Eleven strictly correlated electrons in a super-Gaussian dot

In the continuous plane, eleven electrons have a density ρ ∝ exp(−r³). Pairs at distance d repel with w = 1/d. V is the least mean repulsion of any plan, a joint distribution of the 11 positions with density ρ.

Bounds on V and on integrals are rounded outwards (lower ones down, upper ones up), and percentages come from the printed numbers unless stated otherwise. The tangent's constant term is rounded down.

For a closed-form bound, project each position stereographically to a unit vector X in three dimensions, with r = 0.62 on the equator. Then 1/d = cc′/|X − X′| for c² = 1.24/(0.3844 + r²). By its tangent in |X − X′|² near 1.5², 1/|X − X′| is at least 0.7037 + 0.2963 X·X′. The pair sums are squares of Σc and ΣcX less self-terms, and a mean square is at least the squared mean. With ∫ρc ≥ 13.14, ∫ρc² ≤ 16.62 and |∫ρcX| ≥ 0.54, this gives V ≥ ½[0.7037(13.14² − 16.62) + 0.2963(0.54² − 16.62)] ≥ 52.4.

Upper bounds. The mean number N(r) within r is 1, 2, … at r = 0.288, 0.411, 0.509, 0.597, 0.681, 0.764, 0.850, 0.944, 1.06, 1.21. Cut ρ into 2200 thin annuli of equal weight, deal them into 200 equally likely configurations, optimize each one's angles and rotate it at random. Placing electrons at N(r) = t, 1 + t, 2 + t, … for 0 < t < 1 gives V ≤ 58.862, the zigzag t, 2 − t, 2 + t, 4 − t, 4 + t, … gives 58.733, and annealing the deal gives 58.664 (6 s).

Lower bounds. Suppose w ≥ g = u(r) + u(r′) + Σ_{l≤L} K_l(r, r′) cos lθ at all radii and mutual angles θ, where each kernel K_l is positive semidefinite. Summed over all pairs and self-pairs, its term is a sum of squared multipole moments, which average at least those of ρ (zero for l > 0). So V ≥ 10∫ρu + ½∬ρρK₀ − ½Σ∫ρK_l(r, r). A semidefinite program finds g in 20 radial splines, and interval arithmetic checks it everywhere, lowering it slightly where needed. Gaps to the best plan are relative to its repulsion:
L | unknowns | V ≥ | gap | time | g at r = r′ = 0.72
0 | 210 | 41.600 | 29% | 4 s | 0.694
1 | 420 | 52.758 | 10% | 6 s | 0.976 + 0.398 cos θ
2 | 630 | 56.615 | 3.5% | 6 s | 1.140 + 0.639 cos θ + 0.193 cos 2θ
3 | 840 | 58.054 | 1.0% | 6 s | 1.246 + 0.801 cos θ + 0.314 cos 2θ + 0.101 cos 3θ
4 | 1050 | 58.515 | 0.25% | 9 s | 1.312 + 0.899 cos θ + 0.395 cos 2θ + 0.159 cos 3θ + 0.046 cos 4θ
6 | 1470 | 58.621 | 0.073% | 15 s | 1.350 + 0.961 cos θ + 0.445 cos 2θ + 0.197 cos 3θ + 0.075 cos 4θ + 0.019 cos 5θ + 0.001 cos 6θ
8 | 1890 | 58.622 | 0.072% | 25 s | 1.350 + 0.960 cos θ + 0.445 cos 2θ + 0.198 cos 3θ + 0.075 cos 4θ + 0.019 cos 5θ + 0.001 cos 6θ
Terms of g under 0.0005 in size are left out.

So 58.622 ≤ V ≤ 58.664. What follows is uncertified. In the best plan, multipole fluctuations account for 3% of the unrounded gap (l = 0), 14% (l = 1), 4% (l = 2), 6% (l = 3), 4% (l = 4), 2% (l = 5) and 3% (l = 6). The rest is any other l, w − g on the plan's pairs, and discretization.

The bound's derivative approximates the Kantorovich potential v = δV/δρ; a trap −v would balance the repulsion. The last three columns are averages over the best plan, for an electron at r and for the count within r:
r | N(r) | ρ | v − v(1.5) | r² × outward force | distance to nearest neighbour | count's variance
0.13 | 0.21 | 3.9 | 8.91 | 0.04 | 0.52 | 0.16
0.22 | 0.59 | 3.8 | 8.66 | 0.16 | 0.52 | 0.24
0.38 | 1.72 | 3.7 | 7.93 | 0.85 | 0.53 | 0.20
0.49 | 2.79 | 3.4 | 7.22 | 1.75 | 0.54 | 0.37
0.59 | 3.91 | 3.2 | 6.45 | 2.81 | 0.53 | 0.60
0.68 | 4.99 | 2.8 | 5.69 | 4.04 | 0.55 | 0.80
0.77 | 6.07 | 2.5 | 4.89 | 5.28 | 0.59 | 0.07
0.86 | 7.11 | 2.1 | 4.11 | 6.36 | 0.62 | 0.55
0.97 | 8.25 | 1.6 | 3.20 | 7.39 | 0.64 | 0.94
1.1 | 9.33 | 1.0 | 2.23 | 8.40 | 0.70 | 0.36
1.3 | 10.38 | 0.43 | 0.985 | 9.38 | 0.82 | 0.23
1.5 | 10.83 | 0.13 | 0 | 9.89 | 0.96 | 0.14

How closely the rounded series for g follow w at r = r′ = 0.72 (rounded and not yet lowered, they can slightly exceed it):
θ | w | L = 1 | L = 2 | L = 4 | L = 8
15° | 5.320 | 1.360 | 1.924 | 2.658 | 2.845
30° | 2.683 | 1.321 | 1.790 | 2.265 | 2.349
45° | 1.815 | 1.257 | 1.592 | 1.789 | 1.800
60° | 1.389 | 1.175 | 1.363 | 1.382 | 1.383
75° | 1.141 | 1.079 | 1.138 | 1.113 | 1.129
90° | 0.982 | 0.976 | 0.947 | 0.963 | 0.979
105° | 0.875 | 0.873 | 0.807 | 0.873 | 0.875
120° | 0.802 | 0.777 | 0.724 | 0.801 | 0.800
150° | 0.719 | 0.631 | 0.683 | 0.708 | 0.719
180° | 0.694 | 0.578 | 0.694 | 0.695 | 0.694

Each program's dual is a relaxed pair distribution. In any plan 11 + 2⟨Σ_{i<j} cos lθ⟩ is a mean square, but these distributions need to keep it nonnegative only for l ≤ L:
l | L = 1 | L = 2 | L = 4 | L = 8 | plan
1 | 0.4 | 0.1 | 0.2 | 0.2 | 0.2
2 | −94 | 1.8 | 0.3 | 0.3 | 0.2
3 | 40 | −83 | 4 | 2.1 | 1.0
4 | 102 | 49 | 5 | 7 | 9
5 | −32 | 18 | −39 | 1.4 | 1.6
6 | −61 | 78 | 67 | 2.5 | 1.0

Some of the plan's configurations, as radii and angles from the outermost, with their repulsion before rounding:
1.1 at 0°, 1.1 at 157°, 1.0 at 78°, 1.0 at 289°, 0.98 at 225°, 0.60 at 39°, 0.59 at 117°, 0.53 at 330°, 0.50 at 185°, 0.45 at 259°, 0.092 at 69°: repulsion 58.7
1.4 at 0°, 1.2 at 169°, 1.0 at 287°, 0.86 at 229°, 0.83 at 79°, 0.67 at 126°, 0.64 at 31°, 0.58 at 333°, 0.47 at 185°, 0.38 at 268°, 0.16 at 73°: repulsion 58.6
1.4 at 0°, 1.2 at 177°, 0.96 at 289°, 0.86 at 83°, 0.82 at 234°, 0.70 at 131°, 0.66 at 34°, 0.58 at 338°, 0.44 at 186°, 0.35 at 274°, 0.20 at 78°: repulsion 58.7
1.4 at 0°, 1.1 at 175°, 0.93 at 67°, 0.89 at 272°, 0.79 at 121°, 0.72 at 224°, 0.69 at 321°, 0.58 at 16°, 0.42 at 171°, 0.33 at 80°, 0.24 at 278°: repulsion 58.7
1.2 at 0°, 1.2 at 160°, 0.95 at 260°, 0.81 at 53°, 0.80 at 107°, 0.75 at 308°, 0.75 at 211°, 0.48 at 359°, 0.47 at 161°, 0.30 at 261°, 0.27 at 78°: repulsion 59.1